Choosing moments to bound the energy of a C₁₂H₁₂ non-Kekulé diradical with one square in the Pariser–Parr–Pople model

The molecule is C₁₂H₁₂, with the SMILES [CH2]C=CC(=CC=C)C1=CC=C1[CH2]. Its 12 carbons, numbered in that order, have one π orbital each, and the 12 bonds are 1–2–…–7, 8–9–10–11–12, 4–8 and 8–11. The Hamiltonian is H = −t Σ hᵢⱼ + U Σ nᵢ↑nᵢ↓ + Σ Vᵢⱼ(nᵢ − 1)(nⱼ − 1), where hᵢⱼ = Σσ (c†ᵢσ cⱼσ + h.c.) hops along a bond. Here t = 2.4 eV and U = 11.26 eV. The geometry is idealized as flat, with bonds of 1.4 Å, regular rings, radial bonds from the rings and 120° angles in the chains; 1–2–3–4, 2–3–4–5, 8–4–5–6, 3–4–8–11 and 4–5–6–7 are trans. The last sum has each pair of atoms once. At r Å apart, Vᵢⱼ is Ohno's form U/√(1 + (Ur/14.4)²) rounded to 0.01 eV, which at the shortest distances gives 7.59 eV at 1.40 Å, 6.11 eV at 1.98 Å and 5.25 eV at 2.425 Å.

E₀ is the lowest energy of this finite lattice model with 12 π electrons. Which of 11 families of constraints raise a lower bound on it most cheaply?

Bounds are rounded outwards (lower ones down, upper ones up). Unless stated otherwise, gaps and percentages come from the printed numbers.

The Hückel levels are ±5.656, ±4.299, ±3.394, ±2.191, ±1.526 and 0 (twice) eV, so 12 free electrons leave an open shell, with two in the two orbitals at 0 eV, at a total of −34.13 eV. With the interaction, the best determinant found, with Sᶻ = 1, gives E₀ ≤ −22.784 eV, and a Lanczos vector of spin 1 over 853,776 determinants gives E₀ ≤ −24.207 eV. Their difference, 1.423 eV, serves as the correlation energy.

A ground state makes the matrix ⟨A†B⟩ positive semidefinite for A, B in any list of operators, and has ⟨A†(Σnᵢ − 12)⟩ = 0, so the least ⟨H⟩ under these conditions is a lower bound. The first list has 1, cᵢσ, nᵢ, nᵢ↑nᵢ↓, cᵢ↑cᵢ↓, the spins Sᵢ and their adjoints. Averaging over spin rotations and particle–hole conjugation leaves 311 unknown moments, and the bound is −34.132 eV, which up to rounding is no better than dropping the interaction. No state has the optimal moments found. They make atom 11 empty, single and double with probabilities p₀ = 0.000, p₁ = 1.000 and p₂ = 0.000, for which Cauchy–Schwarz limits √(⟨h₈,₁₁⟩² + ⟨h₁₀,₁₁⟩² + ⟨h₁₁,₁₂⟩²) to √(8p₁)(√p₀ + √p₂) = 0.00, yet they have √(0.648² + 0.747² + 1.735²) = 2.00.

At atom 4 the equations of motion are
  [c₄↑, H] = −2.4c₃↑ − 2.4c₅↑ − 2.4c₈↑ + 11.26n₄↓c₄↑ + φc₄↑,
  [n₄↓c₄↑, H] = 11.26n₄↓c₄↑ + φn₄↓c₄↑ − 2.4(n₄↓c₃↑ − S⁻₄c₃↓ + c†₃↓c₄↑c₄↓) − 2.4(n₄↓c₅↑ − S⁻₄c₅↓ + c†₅↓c₄↑c₄↓) − 2.4(n₄↓c₈↑ − S⁻₄c₈↓ + c†₈↓c₄↑c₄↓),
where φ = 7.59(n₃ − 1) + 7.59(n₅ − 1) + 7.59(n₈ − 1) + 5.25(n₂ − 1) + … is the potential of the other atoms.
They suggest some of these 11 candidates, each taken together with adjoints, spin-rotated images and i ↔ j:
- Hubbard operators: nᵢ↓cᵢ↑ on the 12 atoms
- bond hops: c†ᵢσ cⱼσ′ on the 12 bonds
- bond pairs: cᵢσ cⱼσ′ on the 12 bonds
- spin-dressed electrons: Sᶻᵢcⱼ↑ + S⁻ᵢcⱼ↓ on the 12 bonds
- charge-dressed electrons: nᵢcⱼ↑ on the 12 bonds
- electron triples: cᵢ↑cᵢ↓cⱼ↑ on the 12 bonds
- distant spin dressings: Sᶻᵢcₖ↑ + S⁻ᵢcₖ↓ on the 13 pairs i, k two bonds apart
- distant pair dressings: c†ₖ↓cᵢ↑cᵢ↓ on the 13 pairs i, k two bonds apart
- two-site density matrices: ρ ⪰ 0 on the 12 bonds
- three-site density matrices: ρ ⪰ 0 on the 15 connected triples
- stationarity conditions: ⟨[H, A†B]⟩ = 0, true of any eigenstate, for A and B of the form cᵢ↑ or nᵢ↓cᵢ↑

Each round tries every candidate left. The table gives the share of the remaining gap that it closes, and in brackets the moments that it adds. Of those that close at least 2% and a third of the round's largest share, the best per added moment is kept. A row ends when its family is kept. We stop after six rounds. Figures for sets whose bounds aren't printed use unrounded values.

candidate | round 1 | round 2 | round 3 | round 4 | round 5 | round 6
Hubbard operators | 53% (97) | 42% (85)
bond hops | 74% (367) | 66% (367) | 52% (367)
bond pairs | 30% (132) | 10% (132) | 0% (132) | 4% (98) | 16% (98)
spin-dressed electrons | 0% (249) | 30% (237) | 23% (357) | 35% (342)
charge-dressed electrons | 42% (249) | 23% (237) | 36% (357) | 22% (342) | 37% (546) | 31% (546)
electron triples | 0% (159) | 3% (147) | 0% (147) | 5% (132) | 10% (132) | 2% (132)
distant spin dressings | 0% (274) | 6% (274) | 9% (398) | 16% (398) | 6% (620) | 9% (620)
distant pair dressings | 0% (296) | 1% (296) | 8% (420) | 6% (420) | 4% (674) | 6% (674)
two-site density matrices | 25% (12)
three-site density matrices | 55% (548) | 40% (536) | 31% (510) | 31% (435) | 34% (375) | 23% (375)
stationarity conditions | 0% (132) | 0% (132) | 0% (132) | 0% (132) | 0% (132) | 0% (132)

round | added | moments | largest block | seconds for the kept set | E₀ ≥ | gap/correlation energy
1 | two-site density matrices | 323 | 13 | 0.4 | −31.630 | 522%
2 | Hubbard operators | 408 | 24 | 0.4 | −28.478 | 300%
3 | bond hops | 775 | 25 | 1.1 | −26.259 | 144%
4 | spin-dressed electrons | 1117 | 48 | 1.8 | −25.537 | 93%
5 | bond pairs | 1215 | 48 | 2.3 | −25.322 | 78%
6 | three-site density matrices | 1590 | 48 | 5.4 | −25.063 | 60%

The spin-dressed electrons work together with the two-site density matrices: they raise the bound by under 0.001 eV in round 1, but by 2.216 eV in round 2. Once the two-site density matrices are in, the gain from bond pairs falls from 2.991 eV to 0.715 eV. Leaving one family out of the final set multiplies its gap by 1.00 (two-site density matrices), 1.11 (Hubbard operators), 2.6 (bond hops), 1.64 (spin-dressed electrons), 1.03 (bond pairs) and 1.30 (three-site density matrices).

Here are some uncertified moments of the optima found, beside the trial state's. Spin correlations are left out where the energy needn't fix them yet.

moment | round 1 | round 2 | round 6 | trial state
⟨n₁↑n₁↓⟩ | 0.078 | 0.110 | 0.130 | 0.136
⟨n₂↑n₂↓⟩ | 0.082 | 0.191 | 0.186 | 0.188
⟨n₃↑n₃↓⟩ | 0.059 | 0.145 | 0.163 | 0.156
⟨n₄↑n₄↓⟩ | 0.055 | 0.214 | 0.211 | 0.201
⟨n₅↑n₅↓⟩ | 0.062 | 0.145 | 0.163 | 0.155
⟨n₆↑n₆↓⟩ | 0.075 | 0.193 | 0.187 | 0.187
⟨n₇↑n₇↓⟩ | 0.075 | 0.111 | 0.131 | 0.136
⟨h₁₂⟩ | 1.448 | 1.466 | 1.450 | 1.515
⟨h₂₃⟩ | 1.266 | 1.199 | 1.122 | 1.045
⟨h₃₄⟩ | 1.117 | 1.067 | 1.052 | 1.042
⟨h₄₅⟩ | 1.091 | 1.065 | 1.050 | 1.036
⟨h₄₈⟩ | 1.015 | 1.065 | 1.030 | 0.985
⟨h₅₆⟩ | 1.303 | 1.200 | 1.120 | 1.047
⟨h₆₇⟩ | 1.414 | 1.471 | 1.451 | 1.513
⟨S₁·S₂⟩ | – | – | −0.337 | −0.360
⟨S₂·S₃⟩ | – | – | −0.214 | −0.185
⟨S₃·S₄⟩ | – | – | −0.185 | −0.184
⟨S₄·S₅⟩ | – | – | −0.183 | −0.182
⟨S₄·S₈⟩ | – | – | −0.162 | −0.165
⟨S₅·S₆⟩ | – | – | −0.212 | −0.187

With the multipliers checked in interval arithmetic, the families kept give −25.063 ≤ E₀ ≤ −24.207 eV. For the plain Hubbard model on the same graph, in units of t, here is the bracket with the first list and Hubbard operators, and the share of it that one more family closes.

model | Hubbard, U = 1t | Hubbard, U = 2t | Hubbard, U = 4t
E₀ ≤ | −11.623 | −9.504 | −6.569
E₀ ≥ | −11.989 | −10.237 | −7.766
bond hops | 1% | 4% | 6%
bond pairs | 0% | 0% | 0%
spin-dressed electrons | 65% | 62% | 57%
charge-dressed electrons | 13% | 15% | 17%
electron triples | 0% | 0% | 0%
distant spin dressings | 48% | 41% | 34%
distant pair dressings | 16% | 9% | 4%
two-site density matrices | 0% | 0% | 0%
three-site density matrices | 27% | 28% | 33%
stationarity conditions | 0% | 0% | 0%